Weighted Anderson clusters for the spin-(1, 5/2) Heisenberg chain

Each cell n ∈ ℤ has spins aₙ and bₙ of lengths 1 and 5/2 (ħ = 1), and

H = Σₙ [aₙ·bₙ + bₙ·aₙ₊₁].

Bound the ground-state energy per cell, e, by sharing each coupling among its copies in a finite cluster, equally and then optimally.

Gaps and percentage ranges come from the printed, rounded bounds, and the ranges are rounded outwards (lower ends down, upper ends up).

If the translates of K add up to H, then e is at least K's lowest level. All bounds are verified and rounded outwards. On the consecutive sites b₁, a₂, b₂, equal shares give

K = a₂·b₂ + b₁·a₂.

For total spin 4, with b₁ + a₂ of length 3/2, 5/2 or 7/2, the matrix is [[−5, √42/3, 0], [√42/3, −6/7, 5√66/21], [0, 5√66/21, 13/7]]. The lowest sectors of K begin at −3 for total spin 1 (3 multiplets), −4 for 2 (3), −5 for 3 (3) and −6 for 4 (3). So e ≥ −6.

On the consecutive sites b₁, a₂, b₂, a₃, b₃ (written b₁…b₃), equal shares give

K = (1/2) (a₂·b₂ + a₃·b₃ + b₁·a₂ + b₂·a₃).

The lowest sectors of K begin at −5.094 for total spin 5/2 (42 multiplets), −5.402 for 7/2 (42), −5.689 for 9/2 (36) and −5.958 for 11/2 (27). So e ≥ −5.958.

The lowest multiplet has ⟨a₂·b₂⟩ = −2.93 and ⟨a₃·b₃⟩ = −3.03; ⟨b₁·a₂⟩ = −3.03 and ⟨b₂·a₃⟩ = −2.93. To first order, moving part of a positive coupling to a copy with a higher mean raises the level. Optimizing and rounding gives

K = 0.52 a₂·b₂ + 0.48 a₃·b₃ + 0.48 b₁·a₂ + 0.52 b₂·a₃.

The lowest sectors of K begin at −5.106 for total spin 5/2, −5.408 for 7/2, −5.689 for 9/2 and −5.9553 for 11/2. So e ≥ −5.956.

Matrix-product states of bond dimension χ give e ≤ −5.843 (χ = 2), −5.909 (χ = 4) and −5.913 (χ = 8 to 48). For 6 of the 9 clusters tried, picked by their results, the table has the lower bound with equal shares, that level's total spin, and the bound with optimized shares. A gap is the distance to −5.913 as a fraction of |e| ≈ 5.913.

cluster | spins | states | equal shares | total spin | gap | optimized | gap | time
b₁a₂b₂ | 3 | 108 | −6 | 4 | 1.5% | −6 | 1.5% | 0.01 s
a₁…b₂ | 4 | 324 | −6.221 | 3 | 5.2% | −6 | 1.5% | 0.02 s
a₁…a₃ | 5 | 972 | −6.365 | 2 | 7.6% | −6 | 1.5% | 0.04 s
b₁…b₃ | 5 | 1944 | −5.958 | 11/2 | 0.76% | −5.956 | 0.73% | 0.03 s
a₁…b₃ | 6 | 5832 | −6.101 | 9/2 | 3.2% | −5.955 | 0.71% | 0.1 s
a₁…a₄ | 7 | 17496 | −6.204 | 7/2 | 4.9% | −5.954 | 0.69% | 0.3 s

So −5.954 ≤ e ≤ −5.913. The lower bound comes from the row a₁…a₄, whose shares are listed below. The cluster a₁…a₃, which cuts b₀·a₁ on the left and a₃·b₃ on the right, leaves an optimized gap of 0.087, which is 2.0 times the 0.043 of b₁…b₃, which cuts a₁·b₁ on the left and b₃·a₄ on the right. On b₁…b₃ optimizing gains 0.002. With the rest kept equal, reweighting aₙ·bₙ alone recovers 98% of the unrounded gain; bₙ·aₙ₊₁ alone, 98% (separate gains need not add up).

On a₁…a₄, the rounded shares below, listed from left to right, prove e ≥ −5.954. At the optimum, some state of the lowest level gives all copies of a term one mean. The means are uncertified.

term | copies' means at equal shares | new shares | common mean at the optimum | trial state
aₙ·bₙ | −3.46, −2.92, −2.93 | 0.01, 0.52, 0.47 | −2.977 | −2.957
bₙ·aₙ₊₁ | −2.93, −2.92, −3.46 | 0.47, 0.52, 0.01 | −2.977 | −2.957

The classical energy is −5, so fluctuations deepen it by 18.2 to 19.1%. Linear spin-wave theory gives −5.8990, above [−5.954, −5.913].

With coupling J on bₙ·aₙ₊₁, the cluster b₁…b₃ has these rounded best shares. The upper bounds use χ ≤ 16.

J | equal-share bound | shares of aₙ·bₙ | bₙ·aₙ₊₁ | e ≥ | e ≤
0.25 | −3.954 | 0.3, 0.7 | 0.05, 0.2 | −3.949 | −3.933
0.5 | −4.553 | 0.38, 0.62 | 0.16, 0.34 | −4.549 | −4.521
1.5 | −7.498 | 0.62, 0.38 | 0.86, 0.64 | −7.494 | −7.443
2 | −9.106 | 0.7, 0.3 | 1.25, 0.75 | −9.099 | −9.043